A moment hierarchy for spins 1 on a polyhedron of 30 triangles and 3 quadrilaterals

All 20 sites have spin s = 1. H = Σ J Sᵢ·Sⱼ over 51 bonds:
J = 1 on the path 1–2–…–20, 1–4, 1–5, 1–6, 2–6, 2–9, 2–10, 3–10, 3–17, 4–16, 4–17, 5–7, 5–15, 5–16, 6–8, 6–9, 7–15, 8–13, 8–14, 9–12, 9–13, 10–12, 10–17, 11–17, 11–18, 12–20, 13–19, 13–20, 14–19, 15–19, 16–18, 16–19, 18–20
It has 3.5×10⁹ states and 12 site symmetries. Enclose its ground-state energy E₀.

Bounds are rounded outwards (lower ones down, upper ones up). Gaps and percentages come from the printed bounds.

Luttinger–Tisza. As a matrix, J + diag(μ) ⪰ 0 for μ = 2.38 on {1,3,7,11,14,20}, 2.72 on {2,4,8,12,15,18}, 2.56 on {5,6,10,13,17,19} and 3.72 on {9,16}. Then H + ½Σ μSᵢ² is a sum of squares, and E₀ ≥ −½Σ μ s(s+1) = −½(6×2.38×2 + 6×2.72×2 + 6×2.56×2 + 2×3.72×2) ≥ −53.400. With s² instead, unentangled states have ⟨H⟩ ≥ −26.700.

Or split H into solvable pieces and their symmetry images, and add up the minima. S(A) sums the spins on the sites A:
  0.5 S(1,3)·S(2,4) ≥ −0.5×2×(2 + 1) = −3; likewise S(7,14)·S(8,15) and S(11,20)·S(12,18)
  0.25 S(1,2,6)² ≥ 0 [12 images]
  0.25 S(1,5,6)² ≥ 0; likewise S(3,10,17)², S(5,6,7)², S(10,11,17)², S(13,14,19)² and S(13,19,20)²
  0.25 S(2,6,9)² ≥ 0 [12 images]
Pairs in several pieces get their full J: 2×0.5 = 1 on 1–2, 1–5, 2–6, 2–9, 5–6, 5–16 (and pairs equivalent by symmetry). Subtract the squares' s(s+1) terms, 22.5×2 = 45. So E₀ ≥ −3×3 − 45 = −54. Luttinger–Tisza's optimum would make 0.5 S(1,3)·S(2,4) ≈ −3.26, below its minimum.

From above, couple spins of sizes a and b to c (a ⊗ b → c), step by step. In a coupled state Sᵢ acts as gᵢS(A) (projection theorem), with g = 1 at first. Joining A to B adds the energy K times the product S(A)·S(B), where K = Σ J gᵢgⱼ over the bonds between them:
  Align S(1,3) to 2: g = 1/2.
  Align S(2,4) to 2: g = 1/2.
  Align S(5,17,19) to 3: g = 1/3.
  Align S(6,10,13) to 3: g = 1/3.
  Align S(7,14) to 2: g = 1/2.
  Align S(8,15) to 2: g = 1/2.
  Align S(11,20) to 2: g = 1/2.
  S(5,17,19) with S₁₆, 3 ⊗ 1 → 2: product (6 − 12 − 2)/2 = −4, K = 3×1×(1/3) = 1, energy −4; g scales by (12 − 4)/6 = 4/3 and −1/3.
  S(7,14) with S(8,15), 2 ⊗ 2 → 0: product (0 − 6 − 6)/2 = −6, K = 4×1×(1/2)×(1/2) = 1, energy −6.
  S(6,10,13) with S₉, 3 ⊗ 1 → 2: product (6 − 12 − 2)/2 = −4, K = 3×1×(1/3) = 1, energy −4; g scales by (12 − 4)/6 = 4/3 and −1/3.
  S(1,3) with S(2,4), 2 ⊗ 2 → 0: product (0 − 6 − 6)/2 = −6, K = 4×1×(1/2)×(1/2) = 1, energy −6.
  S(11,20) with S₁₂, 2 ⊗ 1 → 1: product (2 − 6 − 2)/2 = −3, K = 2×1×(1/2) = 1, energy −3; g scales by (6 − 3)/2 = 3/2 and −1/2.
  S(11,12,20) with S₁₈, 1 ⊗ 1 → 0: product (0 − 2 − 2)/2 = −2, K = 2×1×(3/4) = 1.5, energy −3.
  S(5,16,17,19) with S(6,9,10,13), 2 ⊗ 2 → 0: product (0 − 6 − 6)/2 = −6, K = 3×1×(4/9)×(4/9) = 16/27, energy −32/9.
So E₀ ≤ −2×4 − 2×6 − 2×3 − 32/9 = −266/9, with S = 0.

Matrix-product states of spin 0 keeping 10, 30, 100 and 300 multiplets (27 s) certify E₀ ≤ −32.683, −33.988, −34.364 and −34.429. From below, minimize ⟨H⟩ over moments that obey ⟨O†O⟩ ≥ 0 for O in a growing span of operators, and two commutator conditions that any ground state meets. Quadratics are Sᵢ·Sⱼ, Sᵢ×Sⱼ and the symmetric traceless tensors SᵢᵃSⱼᵇ (also with i = j). Gaps are relative to the best trial energy, −34.429:
  the identity and the 20 spins, which is Luttinger–Tisza with the best μ (26 moments, <0.1 s): E₀ ≥ −53.307, gap 55%
  + quadratics on the 51 bonds (440 moments, 0.3 s): E₀ ≥ −36.862, gap 7.1%
  + quadratics on 132 pairs within distance 2 (1526 moments, 3 s): E₀ ≥ −35.891, gap 4.2%
  + quadratics on all 190 pairs (1687 moments, 8 s): E₀ ≥ −35.749, gap 3.8%
  + ⟨[H, Sᵢ·Sⱼ×Sₖ]⟩ = 0 (1687 moments, 8 s): E₀ ≥ −35.734, gap 3.8%
  + ⟨[O†, [H, O]]⟩ ≥ 0 (1687 moments, 27 s): E₀ ≥ −35.596, gap 3.4%
So −1.7798 ≤ E₀/20 ≤ −1.7214. Entanglement gains at least −26.7 + 34.429 = 7.729, and the enclosure's width, 1.167, is 15% of that.

The quadratics gain 17.558 in reaching −35.749. That bound falls to −37.551 (10% of the gain lost) without Sᵢ·Sⱼ, falls to −43.994 (47% of the gain lost) without Sᵢ×Sⱼ and barely changes without the tensors.

Uncertified mean ⟨Sᵢ·Sⱼ⟩ in the last relaxation (trial state in brackets), for 63 of the 190 pairs:
  distance 1: −1.147 (−1.165) on 12 pairs like 1–2, −0.536 (−0.548) on 12 pairs like 1–5, −0.295 (−0.156) on 12 pairs like 2–6, −0.689 (−0.704) on 6 pairs like 2–9, −0.916 (−0.871) on 3 pairs like 5–6, −0.827 (−0.859) on 6 pairs like 5–16
  distance 2: 0.885 (0.900) on 3 pairs like 1–3
  distance 3: 0.624 (0.644) on 6 pairs like 1–11
  distance 4: 0.658 (0.644) on 3 pairs like 1–20
The pieces' gap of 57% arises as the trial state's unrounded correlations give 0.5 S(1,3)·S(2,4) ≈ −2.33 against −3, 0.25 S(1,2,6)² ≈ 0.57 against 0, 0.25 S(1,5,6)² ≈ 0.52 against 0 and 0.25 S(2,6,9)² ≈ 0.64 against 0.

With ⟨H⟩ at most the trial energy, quadratics and commutators certify that in any ground state ⟨Sᵢ·Sⱼ⟩, averaged over the 12 pairs like 2–6, is in [−0.748, 0.14], which leaves its sign open. Likewise S(S+1) ≤ 8.6, so the total spin is at most 2.